H₄³⁺ as an even chain: a lower bound from the local energy, built term by term

An electron moves around these fixed nuclei, with positions (x, y, z) in bohr:
  1: charge 1 at (0, 0, −6)
  2: charge 1 at (0, 0, −2)
  3: charge 1 at (0, 0, 2)
  4: charge 1 at (0, 0, 6)
E is the ground-state energy. In atomic units, without the constant repulsion between the nuclei, H = −∇²/2 + V, where V is the sum over the nuclei of −(charge)/(distance from the nucleus). Write Δ for ∇².
A variational calculation with many Gaussians gives E ≈ −1.1636 (computed). The task is to prove a lower bound without a basis set.

Terms that are alike share a coefficient, and are written as sums:
  Σ is over all the nuclei
  Σ_A is over nuclei 1 and 4
  Σ_B is over nuclei 2 and 3
  Σ_K is over the pairs (1, 2) and (4, 3), 4.0 apart
  Σ_L is over the pair (2, 3), 4.0 apart
Inside a sum, a is the electron's distance from the first nucleus and b from the second. So |∇a| = 1 and Δa = 2/a, and c = ∇a·∇b is the cosine of the angle between the directions to the two nuclei. Also r² = x² + y² + z².

The local energy of φ = exp(−S) is
  W = Hφ/φ = V + ΔS/2 − |∇S|²/2.
For any state ψ, integration by parts gives ⟨ψ|H − W|ψ⟩ = ∫|∇ψ − ψ∇φ/φ|²/2 ≥ 0, so E ≥ inf W (Barta's inequality). Here S must be finite inside the region. It may have cusps, but no kink across a surface, which would add a delta function to W. W is concave in the coefficients of S, so optimizing them is a convex problem with one constraint for each configuration, and only a few constraints are active. Adding a multiple of f to S changes W at the rate Δf/2 − ∇S·∇f. It can raise the best bound by at most its coefficient times the sum of these rates, weighted by the active constraints' Lagrange multipliers. Limits are for ε → 0⁺. Where W diverges, the constraint is that its leading coefficient is not negative, and the rates are those of that coefficient. The rates use the printed coefficients. Multipliers and optimized values are only computed. The multipliers add up to 1, apart from those where W diverges, and negligible ones are left out. “Proved” means that W ≥ the bound was verified for all configurations by interval arithmetic on boxes, with 1/r as a coordinate far away, and with each pole bounded through its coefficient. Proved bounds are rounded down, and the gaps and their percentages come from the bounds and E as printed.

Start with S = α Σ_A(a) + β Σ_B(a), a product of orbitals on all the nuclei. W's poles at the nuclei must not be negative, so α ≥ 1 and β ≥ 1. But far away all the ∇a are parallel, so |∇S|² tends to at least 16, and the best bound is only −8. S needs each cusp only near its own nucleus.

Each new term comes from a scan of simple ones, with additive constants sized from the variational calculation. Every candidate in turn is added, with all the coefficients roughly optimized, and one is picked by how close its bound comes to the computed E, with a penalty for a long formula. The other candidates shown are sampled afterwards, favouring those that gain, but leaving out any that beat it or nearly tie. Pairs of the candidates shown are tried too, though some may be skipped. A pair is kept only if it looks clearly better than those tried that include the term picked and have no tiny coefficient. The search also tries dropping a term that it added earlier. These tries are reported only when they are adopted.

Round 1. About 110 candidates are tried for a term γf, including these:
  f = ln(Σ(exp(−a))), for which, with m for the sum, ∇m = Σ((−exp(−a))∇a), Δm = Σ((1 − 2/a) exp(−a)) and Δf = Δm/m − |∇m|²/m².
  f = Σ_B(1/(0.5 + a²)), Δf = Σ_B(8a²/(0.5 + a²)³ − 6/(0.5 + a²)²).
  f = ln(Σ(1/(5 + a)²)), for which, with m for the sum, ∇m = Σ((−2/(5 + a)³)∇a), Δm = Σ(6/(5 + a)⁴ − 4/(a(5 + a)³)) and Δf = Δm/m − |∇m|²/m².
  f = Σ_L(1/(a² + b²)), Δf = Σ_L(−12/(a² + b²)² + 8a²/(a² + b²)³ + 8b²/(a² + b²)³ + 16abc/(a² + b²)³).
With all the coefficients optimized again:
  f | best γ | bound
  ln(Σ(exp(−a))) | −0.96 | −1.22
  Σ_B(1/(0.5 + a²)) | no gain (meaning under about 1% of what is left to gain)
  ln(Σ(1/(5 + a)²)) | −5.4 | −1.35
  Σ_L(1/(a² + b²)) | no gain
Keep ln(Σ(exp(−a))), so that S = α Σ_A(a) + β Σ_B(a) + γ ln(Σ(exp(−a))).
With γ = −0.96, β = 0.076 and α = 0.13, E ≥ −1.222 is proved, which leaves a gap of 0.058 to the computed E.
At the optimum, the active constraints are:
  (1) (0, 0, 0), 2.0 from nuclei 2 and 3: multiplier 0.48
  (2) (0, 0, 3.3), 1.3 from nucleus 3: multiplier 0.34
  (3) (0, 0, 7.2), 1.2 from nucleus 4: multiplier 0.18
  (4) (ε, 0, 2), on nucleus 3: εW → β − 0.964γ − 1 (to three digits), multiplier 0.13

Round 2. About 110 candidates are tried for a term δf, including these:
  f = Σ_K(a/(a + b)), Δf = Σ_K(2/(a(a + b)) − 2(2 + c)/(a + b)² − 2a/(b(a + b)²) + 4a(1 + c)/(a + b)³).
  f = Σ_K((a − b)⁴), Δf = Σ_K(8(a − b)³/a − 8(a − b)³/b + 24(1 − c)(a − b)²).
  f = Σ_K(ln(a + b)), Δf = Σ_K(2/(a(a + b)) + 2/(b(a + b)) − 2(1 + c)/(a + b)²).
  f = ln(0.5 Σ_A(exp(−0.5a)) + Σ_B(exp(−0.5a))).
  f = ln(Σ(1/(5 + a)⁴)), for which, with m for the sum, ∇m = Σ((−4/(5 + a)⁵)∇a), Δm = Σ(20/(5 + a)⁶ − 8/(a(5 + a)⁵)) and Δf = Δm/m − |∇m|²/m².
  f = Σ_B(1/(5 + a²)), Δf = Σ_B(8a²/(5 + a²)³ − 6/(5 + a²)²).
  f = ln(Σ(exp(−0.5a))), for which, with m for the sum, ∇m = Σ((−0.5 exp(−0.5a))∇a), Δm = Σ((0.25 − 1/a) exp(−0.5a)) and Δf = Δm/m − |∇m|²/m².
With all the coefficients optimized again:
  f | rates at (1), (2), (3), (4) | weighted sum | best δ | bound
  Σ_K(a/(a + b)) | −0.052, 0.096, −0.054, −0.25 | −0.035 | −0.28 | −1.211
  Σ_K((a − b)⁴) | −170, 38, −170, −260 | −130 | −0.000054 | −1.215
  Σ_K(ln(a + b)) | 0.10, 0.19, −0.44, 0.25 | 0.066 | 0.082 | −1.216
  ln(0.5 Σ_A(exp(−0.5a)) + Σ_B(exp(−0.5a))) | −0.11, −0.0081, 0.35, −0.41 | −0.046 | −0.96 | −1.189
  ln(Σ(1/(5 + a)⁴)) | −0.067, 0.021, 0.41, −0.66 | −0.037 | −0.37 | −1.215
  Σ_B(1/(5 + a²)) | −0.030, 0.0059, 0.018, 0 | −0.0092 | −0.088 | −1.219
  ln(Σ(exp(−0.5a))) | −0.11, −0.045, 0.31, −0.39 | −0.063 | −0.79 | −1.195
Keep ln(0.5 Σ_A(exp(−0.5a)) + Σ_B(exp(−0.5a))), so that S = α Σ_A(a) + β Σ_B(a) + γ ln(Σ(exp(−a))) + δ ln(0.5 Σ_A(exp(−0.5a)) + Σ_B(exp(−0.5a))).
With δ = −0.9, γ = −0.64, β = 0.012 and α = 0.1, E ≥ −1.19 is proved, which leaves a gap of 0.026.
At the optimum, the active constraints are:
  (1) (1.1, 0, 2.2), 1.1 from nucleus 3: multiplier 0.84
  (2) (0.7, 0, 0), 2.1 from nuclei 2 and 3: multiplier 0.16
  (3) (ε, 0, 2), on nucleus 3: εW → β − 0.964γ − 0.412δ − 1 (to three digits), multiplier 0.18

Round 3. About 110 candidates are tried for a term ηf, including these:
  f = Σ_K(ab/(1 + a + b)), Δf = Σ_K(2a/(b(1 + a + b)) + 2b/(a(1 + a + b)) + 2c/(1 + a + b) − 2a(2 + c)/(1 + a + b)² − 2b(2 + c)/(1 + a + b)² + 4ab(1 + c)/(1 + a + b)³).
  f = Σ_L(1/(a² + b²)).
  f = Σ_A(1/(5 + a²)), Δf = Σ_A(8a²/(5 + a²)³ − 6/(5 + a²)²).
  f = ln(0.5 Σ_A(exp(−a)) + Σ_B(exp(−a))).
With all the coefficients optimized again:
  f | rates at (1), (2), (3) | weighted sum | best η | bound
  Σ_K(ab/(1 + a + b)) | −0.27, 0.33, 0.80 | −0.03 | −0.077 | −1.1864
  Σ_L(1/(a² + b²)) | 0.0124, −0.0503, 0 | 0.0024 | no gain
  Σ_A(1/(5 + a²)) | 0.0028, 0.0012, 0 | 0.0025 | 2.6 | −1.1824
  ln(0.5 Σ_A(exp(−a)) + Σ_B(exp(−a))) | 0.17, 0.10, −0.97 | −0.016 | −0.98 | −1.1762
Keep ln(0.5 Σ_A(exp(−a)) + Σ_B(exp(−a))), so that S = α Σ_A(a) + β Σ_B(a) + γ ln(Σ(exp(−a))) + δ ln(0.5 Σ_A(exp(−0.5a)) + Σ_B(exp(−0.5a))) + η ln(0.5 Σ_A(exp(−a)) + Σ_B(exp(−a))).
With η = −1, δ = −1.05, γ = 0.427, β = 0.006 and α = 0.1, E ≥ −1.1766 is proved, which leaves a gap of 0.013.
At the optimum, the active constraints are:
  (1) (1.08, 0, 2.07), 1.1 from nucleus 3: multiplier 0.72
  (2) (0.9, 0, 0), 2.2 from nuclei 2 and 3: multiplier 0.17
  (3) (1.4, 0, 4), 2.4 from nuclei 3 and 4: multiplier 0.11
  (4) (ε, 0, 2), on nucleus 3: εW → β − 0.964γ − 0.412δ − 0.973η − 1 (to three digits), multiplier 0.18

Round 4. About 100 candidates are tried for a term ζf, including these:
  f = Σ_K((a − b)³), Δf = Σ_K(−6a²/b + 30a + 6b²/a − 30b − 12ac + 12bc).
  f = Σ_K((a − b)²/(a + b)²), Δf = Σ_K(4(a − b)/(a(a + b)²) − 4(a − b)/(b(a + b)²) + 4(1 − c)/(a + b)² − 4(a − b)²/(a(a + b)³) − 4(a − b)²/(b(a + b)³) + 12(1 + c)(a − b)²/(a + b)⁴).
  f = Σ_A(ln(5 + a)), Δf = Σ_A(2/(a(5 + a)) − 1/(5 + a)²).
  f = ln(0.5 Σ_A(exp(−2a)) + Σ_B(exp(−2a))).
  f = Σ_K(a/(a + b)).
  f = Σ_A(1/(5 + a²)).
One more from the sample is left out, because its weighted sum of rates is unreliable.
With all the coefficients optimized again:
  f | rates at (1), (2), (3), (4) | weighted sum | best ζ | bound
  Σ_K((a − b)³) | 20.5, −13.3, −0.405, −48.0 | 3.8 | 0.00044 | −1.1751
  Σ_K((a − b)²/(a + b)²) | 0.212, 0.00246, 0.122, −1.00 | −0.014 | no gain
  Σ_A(ln(5 + a)) | −0.0088, 0.0089, 0.013, 0 | −0.0034 | −1.0 | −1.1736
  ln(0.5 Σ_A(exp(−2a)) + Σ_B(exp(−2a))) | 0.22, 1.1, 1.4, −2.0 | 0.14 | 0.035 | −1.1735
  Σ_K(a/(a + b)) | 0.055, −0.013, 0.090, −0.25 | 0.0023 | 0.13 | −1.1760
  Σ_A(1/(5 + a²)) | 0.0037, 0.0016, −0.0061, 0 | 0.0023 | 0.80 | −1.1750
Keep ln(0.5 Σ_A(exp(−2a)) + Σ_B(exp(−2a))), so that S = α Σ_A(a) + β Σ_B(a) + γ ln(Σ(exp(−a))) + δ ln(0.5 Σ_A(exp(−0.5a)) + Σ_B(exp(−0.5a))) + η ln(0.5 Σ_A(exp(−a)) + Σ_B(exp(−a))) + ζ ln(0.5 Σ_A(exp(−2a)) + Σ_B(exp(−2a))).
With ζ = 0.04, η = −1.23, δ = −0.8, γ = 0.482, β = 0.0182 and α = 0.093, E ≥ −1.1736 is proved, which leaves a gap of 0.010.
At the optimum, the active constraints are:
  (1) (1.12, 0, 2.11), 1.1 from nucleus 3: multiplier 0.64
  (2) (1, 0, 0.7), 1.6 from nucleus 3: multiplier 0.24
  (3) (1.3, 0, 3.7), 2.1 from nucleus 3: multiplier 0.08
  (4) (0.9, 0, 4.3), 1.9 from nucleus 4: multiplier 0.04
  (5) (ε, 0, 2), on nucleus 3: εW → β − 0.964γ − 0.412δ − 0.973η − 2ζ − 1 (to three digits), multiplier 0.22

Round 5. About 90 candidates are tried for a term κf, including these:
  f = Σ_B(ln(0.5 + a)), Δf = Σ_B(2/(a(0.5 + a)) − 1/(0.5 + a)²).
  f = Σ_K(ab/(1 + a + b)).
  f = Σ_K(1/(2 + ab)), Δf = Σ_K(−2a/(b(2 + ab)²) − 2b/(a(2 + ab)²) − 2c/(2 + ab)² + 2a²/(2 + ab)³ + 2b²/(2 + ab)³ + 4abc/(2 + ab)³).
  f = Σ_K(ab/(0.5 + a + b)), Δf = Σ_K(2a/(b(0.5 + a + b)) + 2b/(a(0.5 + a + b)) + 2c/(0.5 + a + b) − 2a(2 + c)/(0.5 + a + b)² − 2b(2 + c)/(0.5 + a + b)² + 4ab(1 + c)/(0.5 + a + b)³).
  f = Σ_A(ln(5 + a)).
The rates are left out, because not all their weighted sums are reliable.
With all the coefficients optimized again:
  f | best κ | bound
  Σ_B(ln(0.5 + a)) | 0.0084 | −1.1727
  Σ_K(ab/(1 + a + b)) | no gain
  Σ_K(1/(2 + ab)) | −0.014 | −1.1726
  Σ_K(ab/(0.5 + a + b)) | no gain
  Σ_A(ln(5 + a)) | −1.0 | −1.1714
Keep Σ_A(ln(5 + a)), so that S = α Σ_A(a) + β Σ_B(a) + γ ln(Σ(exp(−a))) + δ ln(0.5 Σ_A(exp(−0.5a)) + Σ_B(exp(−0.5a))) + η ln(0.5 Σ_A(exp(−a)) + Σ_B(exp(−a))) + ζ ln(0.5 Σ_A(exp(−2a)) + Σ_B(exp(−2a))) + κ Σ_A(ln(5 + a)).
With κ = −1, ζ = 0.03, η = −1.13, δ = −1.04, γ = 0.458, β = −0.0266 and α = 0.224, E ≥ −1.1716 is proved, which leaves a gap of 0.0080.

So far, S = 0.224 Σ_A(a) − 0.0266 Σ_B(a) + 0.458 ln(Σ(exp(−a))) − 1.04 ln(0.5 Σ_A(exp(−0.5a)) + Σ_B(exp(−0.5a))) − 1.13 ln(0.5 Σ_A(exp(−a)) + Σ_B(exp(−a))) + 0.03 ln(0.5 Σ_A(exp(−2a)) + Σ_B(exp(−2a))) − Σ_A(ln(5 + a))
gives E ≥ −1.1716. The gap is 0.69% of the binding energy, −E.

The search went further. Those steps are left out, as each gained little or was not proved, but they did lead to a better bound. The best one proved is E ≥ −1.1699, which leaves a gap of 0.0063, and comes from
  S = 0.2251 Σ_A(a) − 0.022 Σ_B(a) + 0.492 ln(Σ(exp(−a))) − 0.98 ln(0.5 Σ_A(exp(−0.5a)) + Σ_B(exp(−0.5a))) − 1.23 ln(0.5 Σ_A(exp(−a)) + Σ_B(exp(−a))) + 0.053 ln(0.5 Σ_A(exp(−2a)) + Σ_B(exp(−2a))) − 0.98 Σ_A(ln(5 + a)) + 0.016 Σ_B(1/(2 + a²)) − 0.004 Σ_L(ln(0.5 + (a − b)²)).